Rydberg blockade on a king's graph with vacancies (26 atoms), at detuning Δ = 2

26 atoms sit on a square grid of spacing 1 (dots are empty):
  1  2  .  3  .  4
  5  6  7  8  9 10
 11  .  . 12 13 14
 15 16 17 18 19 20
 21 22 23 24 25 26
A radius of 1.6 blockades 64 pairs. No such pair may be doubly excited. In units of half the Rabi frequency, H = −Σ σˣᵢ − Δk on the allowed configurations, where k counts excited atoms and Δ = 2. Bound the lowest energy E₀.

Bounds, including those on Hψ/ψ, ⟨k⟩ and the cliques' levels, are rounded outwards (lower ones down, upper ones up). Widths come from the printed bounds.

Keeping the blockade only inside the cliques {1,2,5,6}, {3,7,8}, {4}, {9,10,13,14}, {11}, {12}, {15,16,21,22}, {17,18,23,24}, {19,20,25,26} enlarges the space, which can only lower the energy. Each clique is then a superatom whose drive grows as √size, with lowest level −(2 + √(4 + 4×4))/2 > −3.237, −(2 + √(4 + 4×3))/2 = −3 and −(2 + √(4 + 4×1))/2 > −2.415, so E₀ ≥ −5×3.237 − 3 − 3×2.415 = −26.43.

Off-diagonal elements are ≤ 0, so E₀ ≥ min Hψ/ψ for any ψ > 0 (Barta). The N(k) configurations with k excitations leave at most F(k) atoms free to be excited. Take ψ = 1ᵏ. Then Hψ/ψ (last column) is lowest for an excited set that leaves the most free:
k | N | such a set | its free atoms | F | −k − 2k − F ≥
0 | 1 | {} | {1…26} | 26 | −26
1 | 26 | {4} | {1,2,3,5,6,7,8,11…26} | 23 | −26
2 | 261 | {3,4} | {1,2,5,6,11…26} | 20 | −26
3 | 1298 | {1,11,21} | {3,4,7,8,9,10,12,13,14,17,18,19,20,23,24,25,26} | 17 | −26
4 | 3415 | {1,4,11,21} | {3,7,8,12,13,14,17,18,19,20,23,24,25,26} | 14 | −26
5 | 4740 | {1,3,4,11,21} | {12,13,14,17,18,19,20,23,24,25,26} | 11 | −26
6 | 3334 | {3,4,12,14,24,26} | {1,2,5,6,11,15,16,21,22} | 9 | −27
7 | 1091 | {1,3,4,11,14,21,26} | {12,17,18,23,24} | 5 | −26
8 | 158 | {1,3,4,11,12,14,21,23} | {25,26} | 2 | −26
9 | 8 | {1,3,4,11,12,14,21,23,25} | {} | 0 | −27
So this ψ gives E₀ ≥ −27.00. From above, ψ = 2.6ᵏ weights the rows by N×6.76ᵏ, mostly k = 5 (3.3%), k = 6 (15.7%), k = 7 (34.8%), k = 8 (34.1%) and k = 9 (11.7%). The unrounded weights give ⟨k⟩ ≥ 7.339, so E₀ ≤ −(2 + 2/2.6)⟨k⟩ ≤ −20.32.

Now let ψ be any function of k. Barta gives E₀ ≥ −26.31 if every ratio r(k) = ψ(k+1)/ψ(k) has F(k)r(k) ≤ 26.31 − 2k − k/r(k−1). Rounding each down:
  r(0) = 26.31/26 → 1.011
  r(1) = (26.31 − 2 − 1/1.011)/23 → 1.013
  r(2) = (26.31 − 4 − 2/1.013)/20 → 1.016
  r(3) = (26.31 − 6 − 3/1.016)/17 → 1.021
  r(4) = (26.31 − 8 − 4/1.021)/14 → 1.028
  r(5) = (26.31 − 10 − 5/1.028)/11 → 1.04
  r(6) = (26.31 − 12 − 6/1.04)/9 → 0.948
  r(7) = (26.31 − 14 − 7/0.948)/5 → 0.985
  r(8) = (26.31 − 16 − 8/0.985)/2 → 1.094
and finally 26.31 − 18 − 9/1.094 ≈ 0.083 ≥ 0. This is a tridiagonal eigenproblem with squared off-diagonals (k+1)F(k) = 26, 46, 60, 68, 70, 66, 63, 40, 18. Rayleigh's upper bound replaces F(k) by its mean (k+1)N(k+1)/N(k), giving 26, 2²×261/26 ≈ 40.2, 3²×1298/261 ≈ 44.8, 4²×3415/1298 ≈ 42.1, 5²×4740/3415 ≈ 34.7, 6²×3334/4740 ≈ 25.3, 7²×1091/3334 ≈ 16.0, 8²×158/1091 ≈ 9.27, 9²×8/158 ≈ 4.10.

Barta's and Rayleigh's bounds, each optimized separately, with parameters counted after symmetry and widths relative to the 4.7171 that driving provably gains below −18:
  ψ(k), from the two tridiagonal eigenvalues (9 parameters): [−26.3024, −20.5473], 122%
  a factor per excited atom (26 parameters, 0.4 s): [−24.3743, −22.6614], 36%
  × a function of k (34 parameters, 0.4 s): [−23.9504, −22.6645], 27%
  × a factor per free atom (56 parameters, 7 s): [−22.9373, −22.7097], 4.8%
  eigenvector (all 14,332 configurations): [−22.7172, −22.7171]

Elsewhere ψ(k) gives [−5.60, −5.08] at Δ = −4, [−15.11, −11.57] at Δ = 0 and [−180.91, −180.20] at Δ = 20. For large Δ the ends approach −9Δ − 18/Δ and −9Δ − 4.10/Δ.